Building the Kantorovich potential of four electrons on 13 sites of a square lattice

A finite lattice model has four electrons, at most one per site. The sites are A (0,0), B (1,0), C (2,0), D (3,0), E (0,1), F (1,1), G (2,1), H (3,1), J (0,2), K (1,2), L (2,2), M (3,2), P (2,3):

  A B C D
  E F G H
  J K L M
      P

The Coulomb pair energy 36/r is rounded to w = 36, 25, 18, 16, 13, 12, 11, 10 at squared distances r² = 1, 2, 4, 5, 8, 9, 10, 13. The mean occupations are ρ = A 0.1, B 0.4, C 0.5, D 0.2, E 0.4, F 0.5, G 0.3, H 0.1, J 0.5, K 0.3, L 0.1, M 0.3, P 0.3. A plan is a mixture of configurations (lists of occupied sites) with these means, and V is the least mean repulsion of any plan. No quantum state with these occupations has less.

The pair energies are
   B  C  D  E  F  G  H  J  K  L  M  P
A 36 18 12 36 25 16 11 18 16 13 10 10
B    36 18 25 36 25 16 16 18 16 13 11
C       36 16 25 36 25 13 16 18 16 12
D          11 16 25 36 10 13 16 18 11
E             36 18 12 36 25 16 11 13
F                36 18 25 36 25 16 16
G                   36 16 25 36 25 18
H                      11 16 25 36 16
J                         36 18 12 16
K                            36 18 25
L                               36 36
M                                  25

Given any potential u on the sites, call a configuration's repulsion minus its sum of u its net energy. If c is the lowest of the 715 net energies, averaging gives V ≥ c + Σ u_i ρ_i. Start from the Fermi–Amaldi potential, 3/4 of Σ_{j≠i} w_ij ρ_j, rounded: u = A 60, B 63, C 58, D 52, E 62, F 71, G 72, H 60, J 53, K 68, L 70, M 48, P 45. The lowest is ADJL, with c = 87 − 60 − 52 − 53 − 70 = −148, so V ≥ −148 + 240.3 = 92.3.

If every lowest configuration has at most k electrons in a set S, but ρ(S) > k, raising u on S by δ gains δ(ρ(S) − k), until a fuller configuration ties. Each step scans many sets for an S with a large gain. It lists the configurations that are lowest, then one that ties with them soonest and its present net energy.
1. S = EFJKMP has ρ = 2.3 but gets 1 from ADJL. ADKM has 2 there, at 87 − 60 − 52 − 68 − 48 = −141, so δ = 7. Now u = (60, 63, 58, 52, 69, 78, 72, 60, 60, 75, 70, 55, 52), c = −155, V ≥ 101.4.
2. S = BCFG has ρ = 1.7 but gets at most 1 from ADJL, ADKM, BEHK, CEKM, DEKM. BEGP has 2 there, at 110 − 63 − 69 − 72 − 52 = −146, so δ = 9. Now u = (60, 72, 67, 52, 69, 87, 81, 60, 60, 75, 70, 55, 52), c = −164, V ≥ 107.7.
3. S = DFJ has ρ = 1.2 but gets none from BEGP, BEHK, CEKM. ADFL has 2 there, at 107 − 60 − 52 − 87 − 70 = −162, so δ = 2/2 = 1. Now u = (60, 72, 67, 53, 69, 88, 81, 60, 61, 75, 70, 55, 52), c = −164, V ≥ 108.9.
4. S = BCDFGK has ρ = 2.2 but gets at most 2 from ADFL, AFHP, BEGP, BEHK, BGJP, CEKM, CFJM. ADGK has 3 there, at 107 − 60 − 53 − 81 − 75 = −162, so δ = 2. Now u = (60, 74, 69, 55, 69, 90, 83, 60, 61, 77, 70, 55, 52), c = −168, V ≥ 109.3.
5. S = BCDEFJKLP has ρ = 3.2 but gets at most 3 from ADFL, ADGK, BEGP, BEHK, BGJP, CEKM, CFJM. BDEL has 4 there, at 102 − 74 − 55 − 69 − 70 = −166, so δ = 2. Now u = (60, 76, 71, 57, 71, 92, 83, 60, 63, 79, 72, 55, 54), c = −174, V ≥ 109.7.
6. S = BCDFGK has ρ = 2.2 but gets 2 from ADFL, BDEL, BDJL, BEGP, BEHK, BGJP, CEKM, CFJL, CFJM, DFJL. BDEK has 3 there, at 110 − 76 − 57 − 71 − 79 = −173, so δ = 1. Now u = (60, 77, 72, 58, 71, 93, 84, 60, 63, 80, 72, 55, 54), c = −176, V ≥ 109.9.
7. S = FKP has ρ = 1.1 but gets at most 1 from ADFL, BDEK, BDEL, BDJL, BEGK, BEGP, BEHK, BGJP, CEKM, CFJL, CFJM, DEGK, DFJL. ADFP has 2 there, at 90 − 60 − 58 − 93 − 54 = −175, so δ = 1. Now u = (60, 77, 72, 58, 71, 94, 84, 60, 63, 81, 72, 55, 55), c = −177, V ≥ 110.

No set is short now, yet the lowest configurations still can't be mixed into ρ. Maximizing over all potentials at once, a linear program, gives u = (67, 77, 74, 58, 77, 93, 84, 60, 68, 78, 69, 52, 52), c = −180 and V ≥ 110.1. Its lowest configurations do yield a plan, which attains that bound:
probability | configuration | repulsion | sum of u
0.3 | CFJM | 25 + 13 + 16 + 25 + 16 + 12 = 107 | 287
0.2 | BEGP | 25 + 25 + 11 + 18 + 13 + 18 = 110 | 290
0.1 | ADGK | 12 + 16 + 16 + 25 + 13 + 25 = 107 | 287
0.1 | BDEK | 18 + 25 + 18 + 11 + 13 + 25 = 110 | 290
0.1 | BEHK | 25 + 16 + 18 + 12 + 25 + 16 = 112 | 292
0.1 | CFJL | 25 + 13 + 18 + 25 + 25 + 18 = 124 | 304
0.1 | CFJP | 25 + 13 + 12 + 25 + 16 + 16 = 107 | 287
Hence V = 0.3·107 + 0.2·110 + 0.1·107 + 0.1·110 + 0.1·112 + 0.1·124 + 0.1·107 = 110.1, which is 50.16 below the mean field, Σ_{i<j} w_ij ρ_i ρ_j = 160.26. Relative to that 50.16, the gap was 35% initially, 4.8% after step 2, 1.6% after step 4, 0.40% after step 6 and 0.20% after step 7.

Since c doesn't depend on ρ, the same u is a tangent bound for every other density:
charge moved | tangent bound | exact | an optimal plan
0.1 from A to H | 110.1 − 0.1·7 = 109.4 | 110.4 | 0.3 CFJM + 0.1 BDFP + 0.1 BEGP + 0.1 BEHK + 0.1 BGJP + 0.1 CEHK + 0.1 CFJL + 0.1 DEGK
0.2 from B to A | 110.1 − 0.2·10 = 108.1 | 108.2 | 0.2 CFJM + 0.1 ACJL + 0.1 ADFP + 0.1 AFHJ + 0.1 BEGK + 0.1 BEGP + 0.1 CEKM + 0.1 CFJP + 0.1 DEGK
0.2 from M to F | 110.1 + 0.2·41 = 118.3 | 119.2 | 0.3 BEGK + 0.2 CFJP + 0.1 ADFL + 0.1 BDFJ + 0.1 CEFP + 0.1 CFHJ + 0.1 CFJM
0.5 from J to G | 110.1 + 0.5·16 = 118.1 | 127.9 | 0.3 BEGM + 0.2 CFGP + 0.1 ACFL + 0.1 BDGK + 0.1 CEGK + 0.1 CFHK + 0.1 DFGP